The cost of spin 31/2 in Sb¹⁸⁺

In atomic units and in the continuum, 33 electrons around a fixed charge 51 have H = Σ (pᵢ²/2 − 51/rᵢ) + Σ 1/rᵢⱼ, with 528 pairs. E is the lowest energy, and E′ the lowest with 32 spins up and 1 down (total spin at least 31/2). Bound Δ = E′ − E.

Final and intermediate bounds are rounded outwards (lower ones down, upper ones up), with their coefficients rounded in the safe direction. Percentages come from the printed numbers.

1. Bare shells. Each spin has n² places at −2601/(2n²). Freely filled, the shells hold 2, 8, 18, 5. At spin 31/2 they hold 1, 4, 9, 16, 2 up and 1 down. Without repulsion,
E ≥ −(2601/2)·(2 + 8/4 + 18/9 + 5/16) = −262701/32 ≥ −8210,
E′ ≥ −(2601/2)·(2 + 4/4 + 9/9 + 16/16 + 2/25) ≥ −6607.

2. Screened shells. Let v = δ/(e^(δr) − 1). Lowering the centrifugal 1/r² to v² + δv makes −51v solvable (Eckart), with levels −(51/n − nδ/2)²/2 for all ℓ < n. Once n²δ ≥ 102 a level counts as 0, which is higher. The two fillings give at least
S = −(51 − δ/2)² − 4(51/2 − δ)² − 9(17 − 3δ/2)² = −7803 + 714δ − 49δ²/2, if δ ≥ 51/8, which unbinds n = 4 and leaves 5 of the 33 at zero energy;
S′ = −(51 − δ/2)² − 2(51/2 − δ)² − (9/2)(17 − 3δ/2)² − 8(51/4 − 2δ)² = −13005/2 + 1581δ/2 − 355δ²/8, if δ ≥ 4.08, which unbinds n = 5 and leaves 2 of the 33 at zero energy.
A cloud with potential Q(1/r − v) turns p²/2 − 51/r into Q/51 of the screened operator plus 1 − Q/51 of the bare one, and each is filled separately.

3. Onsager's inequality. The kernel (1 − e^(−μr))/r < 1/r is positive definite, and completing its square about a potential u(r)/r with u(0) = 0 gives Σ 1/rᵢⱼ ≥ Σ u(rᵢ)/rᵢ − ½∫(u′² + u″²/μ²)dr − 33μ/2. For u = Q(1 − rv) the integral term is Q²(δ + δ³/(5μ²))(15 − π²)/36, and (15 − π²)/36 < 1/7. Here and below, the rows show each energy's best Q from a scan of integers, and one other.
Q = 33, μ = 1.6δ: E ≥ (11/17)S − (6/17)·8210 − (1089/7 + 1089/(35·1.6²) + 33·1.6/2)δ ≥ −7947 + 267.8δ − 15.86δ², at least −6817 for δ = 8.4.
Q = 37, μ = 1.7δ: E ≥ (37/51)S − (14/51)·8210 − (1369/7 + 1369/(35·1.7²) + 33·1.7/2)δ ≥ −7915 + 280.8δ − 17.78δ², at least −6807 for δ = 7.9.
Q = 33, μ = 1.6δ: E′ ≥ (11/17)S′ − (6/17)·6607 − (1089/7 + 1089/(35·1.6²) + 33·1.6/2)δ ≥ −6540 + 317.3δ − 28.72δ², at least −5664 for δ = 5.5.
Q = 37, μ = 1.7δ: E′ ≥ (37/51)S′ − (14/51)·6607 − (1369/7 + 1369/(35·1.7²) + 33·1.7/2)δ ≥ −6532 + 336.3δ − 32.20δ², at least −5654 for δ = 5.2.

4. Trial states. For this bound, take the fillings 1s² 2p⁶ 2s² 3d¹⁰ 3s² 3p⁶ 4f⁵ and 1s² 2p³ 2s¹ 3d⁵ 3s¹ 3p³ 4f⁷ 4s¹ 4p³ 4d⁵ 5g², which needn't be the atom's own. Average over determinants and drop exchange. By Newton's theorem each pair repels by at most ⟨1/r⟩ of its later member, so each subshell sees a point charge Z* and can be hydrogenic. Within a nodeless one there is a further factor 1 − C(4n, 2n)/16ⁿ, at most 5/8 for 1s, 0.73 for 2p, 0.78 for 3d, 0.81 for 4f and 0.83 for 5g. Some combination of hydrogenic 3d and 4d is orthogonal to the 3d already chosen, and serves as 4d with energy at most −Z*²/32; likewise for 2s, 3s, 3p, 4s and 4p.
1s²: Z* = 51 − 5/16 = 50.6875, energy −2·50.6875²/2 ≤ −2569
2p⁶: Z* = 51 − 2 − 2.5·0.73 = 47.175, energy −6·47.175²/8 ≤ −1669
2s²: Z* = 51 − 8 − 0.5 = 42.5, energy −2·42.5²/8 ≤ −451
3d¹⁰: Z* = 51 − 10 − 4.5·0.78 = 37.49, energy −10·37.49²/18 ≤ −780
3s²: Z* = 51 − 20 − 0.5 = 30.5, energy −2·30.5²/18 ≤ −103
3p⁶: Z* = 51 − 22 − 2.5 = 26.5, energy −6·26.5²/18 ≤ −234
4f⁵: Z* = 51 − 28 − 2·0.81 = 21.38, energy −5·21.38²/32 ≤ −71
The sum gives E ≤ −5877.
1s²: Z* = 51 − 5/16 = 50.6875, energy −2·50.6875²/2 ≤ −2569
2p³ (3↑, 0↓): Z* = 51 − 2 − 0.73 = 48.27, energy −3·48.27²/8 ≤ −873
2s¹ (1↑, 0↓): Z* = 51 − 5 = 46, energy −46²/8 ≤ −264
3d⁵ (5↑, 0↓): Z* = 51 − 6 − 2·0.78 = 43.44, energy −5·43.44²/18 ≤ −524
3s¹ (1↑, 0↓): Z* = 51 − 11 = 40, energy −40²/18 ≤ −88
3p³ (3↑, 0↓): Z* = 51 − 12 − 1 = 38, energy −3·38²/18 ≤ −240
4f⁷ (7↑, 0↓): Z* = 51 − 15 − 3·0.81 = 33.57, energy −7·33.57²/32 ≤ −246
4s¹ (1↑, 0↓): Z* = 51 − 22 = 29, energy −29²/32 ≤ −26
4p³ (3↑, 0↓): Z* = 51 − 23 − 1 = 27, energy −3·27²/32 ≤ −68
4d⁵ (5↑, 0↓): Z* = 51 − 26 − 2 = 23, energy −5·23²/32 ≤ −82
5g² (2↑, 0↓): Z* = 51 − 31 − 0.5·0.83 = 19.585, energy −2·19.585²/50 ≤ −15
The sum gives E′ ≤ −4995.

Result: Δ ≥ 5877 − 5654 = 223 and Δ ≤ 6807 − 4995 = 1812. So the ground state of Sb¹⁸⁺ has spin at most 29/2. The bare shells alone give Δ ≥ −730, so the proof needs the screening. The interval from 223 to 1812 is 99.1% as wide as the bare value of Δ, which step 1 puts at 8210 − 6607 = 1603. A numerical mean field gives −6184 and −5213, so Δ ≈ 971 (uncertified).

Second case. The cost of spin 31/2 in Rn⁵³⁺. 33 electrons around a fixed charge 86 have H = Σ (pᵢ²/2 − 86/rᵢ) + Σ 1/rᵢⱼ, with 528 pairs.

1. Bare shells. Each spin has n² places at −3698/n². Freely filled, the shells hold 2, 8, 18, 5. At spin 31/2 they hold 1, 4, 9, 16, 2 up and 1 down. Without repulsion,
E ≥ −3698·(2 + 8/4 + 18/9 + 5/16) = −186749/8 ≥ −23344,
E′ ≥ −3698·(2 + 4/4 + 9/9 + 16/16 + 2/25) ≥ −18786.

2. Screened shells. The two fillings give at least
S = −(86 − δ/2)² − 4(43 − δ)² − 9(86/3 − 3δ/2)² = −22188 + 1204δ − 49δ²/2, if δ ≥ 43/4, which unbinds n = 4 and leaves 5 of the 33 at zero energy;
S′ = −(86 − δ/2)² − 2(43 − δ)² − (9/2)(86/3 − 3δ/2)² − 8(43/2 − 2δ)² = −18490 + 1333δ − 355δ²/8, if δ ≥ 6.88, which unbinds n = 5 and leaves 2 of the 33 at zero energy.

3. Onsager's inequality. The kernel (1 − e^(−μr))/r < 1/r is positive definite, and completing its square about a potential u(r)/r with u(0) = 0 gives Σ 1/rᵢⱼ ≥ Σ u(rᵢ)/rᵢ − ½∫(u′² + u″²/μ²)dr − 33μ/2.
Q = 33, μ = 1.6δ: E ≥ (33/86)S − (53/86)·23344 − (1089/7 + 1089/(35·1.6²) + 33·1.6/2)δ ≥ −22901 + 267.8δ − 9.402δ², at least −20995 for δ = 14.
Q = 37, μ = 1.7δ: E ≥ (37/86)S − (49/86)·23344 − (1369/7 + 1369/(35·1.7²) + 33·1.7/2)δ ≥ −22847 + 280.8δ − 10.55δ², at least −20980 for δ = 13.
Q = 33, μ = 1.6δ: E′ ≥ (33/86)S′ − (53/86)·18786 − (1089/7 + 1089/(35·1.6²) + 33·1.6/2)δ ≥ −18673 + 317.3δ − 17.03δ², at least −17196 for δ = 9.3.
Q = 37, μ = 1.7δ: E′ ≥ (37/86)S′ − (49/86)·18786 − (1369/7 + 1369/(35·1.7²) + 33·1.7/2)δ ≥ −18659 + 336.3δ − 19.10δ², at least −17179 for δ = 8.8.

4. Trial states.
1s²: Z* = 86 − 5/16 = 85.6875, energy −2·85.6875²/2 ≤ −7342
2p⁶: Z* = 86 − 2 − 2.5·0.73 = 82.175, energy −6·82.175²/8 ≤ −5064
2s²: Z* = 86 − 8 − 0.5 = 77.5, energy −2·77.5²/8 ≤ −1501
3d¹⁰: Z* = 86 − 10 − 4.5·0.78 = 72.49, energy −10·72.49²/18 ≤ −2919
3s²: Z* = 86 − 20 − 0.5 = 65.5, energy −2·65.5²/18 ≤ −476
3p⁶: Z* = 86 − 22 − 2.5 = 61.5, energy −6·61.5²/18 ≤ −1260
4f⁵: Z* = 86 − 28 − 2·0.81 = 56.38, energy −5·56.38²/32 ≤ −496
The sum gives E ≤ −19058.
1s²: Z* = 86 − 5/16 = 85.6875, energy −2·85.6875²/2 ≤ −7342
2p³ (3↑, 0↓): Z* = 86 − 2 − 0.73 = 83.27, energy −3·83.27²/8 ≤ −2600
2s¹ (1↑, 0↓): Z* = 86 − 5 = 81, energy −81²/8 ≤ −820
3d⁵ (5↑, 0↓): Z* = 86 − 6 − 2·0.78 = 78.44, energy −5·78.44²/18 ≤ −1709
3s¹ (1↑, 0↓): Z* = 86 − 11 = 75, energy −75²/18 ≤ −312
3p³ (3↑, 0↓): Z* = 86 − 12 − 1 = 73, energy −3·73²/18 ≤ −888
4f⁷ (7↑, 0↓): Z* = 86 − 15 − 3·0.81 = 68.57, energy −7·68.57²/32 ≤ −1028
4s¹ (1↑, 0↓): Z* = 86 − 22 = 64, energy −64²/32 = −128
4p³ (3↑, 0↓): Z* = 86 − 23 − 1 = 62, energy −3·62²/32 ≤ −360
4d⁵ (5↑, 0↓): Z* = 86 − 26 − 2 = 58, energy −5·58²/32 ≤ −525
5g² (2↑, 0↓): Z* = 86 − 31 − 0.5·0.83 = 54.585, energy −2·54.585²/50 ≤ −119
The sum gives E′ ≤ −15831.

Result: Δ ≥ 19058 − 17179 = 1879 and Δ ≤ 20980 − 15831 = 5149. So the ground state of Rn⁵³⁺ has spin at most 29/2. The bare shells already prove this, with Δ ≥ 272. The interval from 1879 to 5149 is 71.7% as wide as the bare value of Δ, which step 1 puts at 23344 − 18786 = 4558. A numerical mean field gives −19730 and −16297, so Δ ≈ 3433 (uncertified).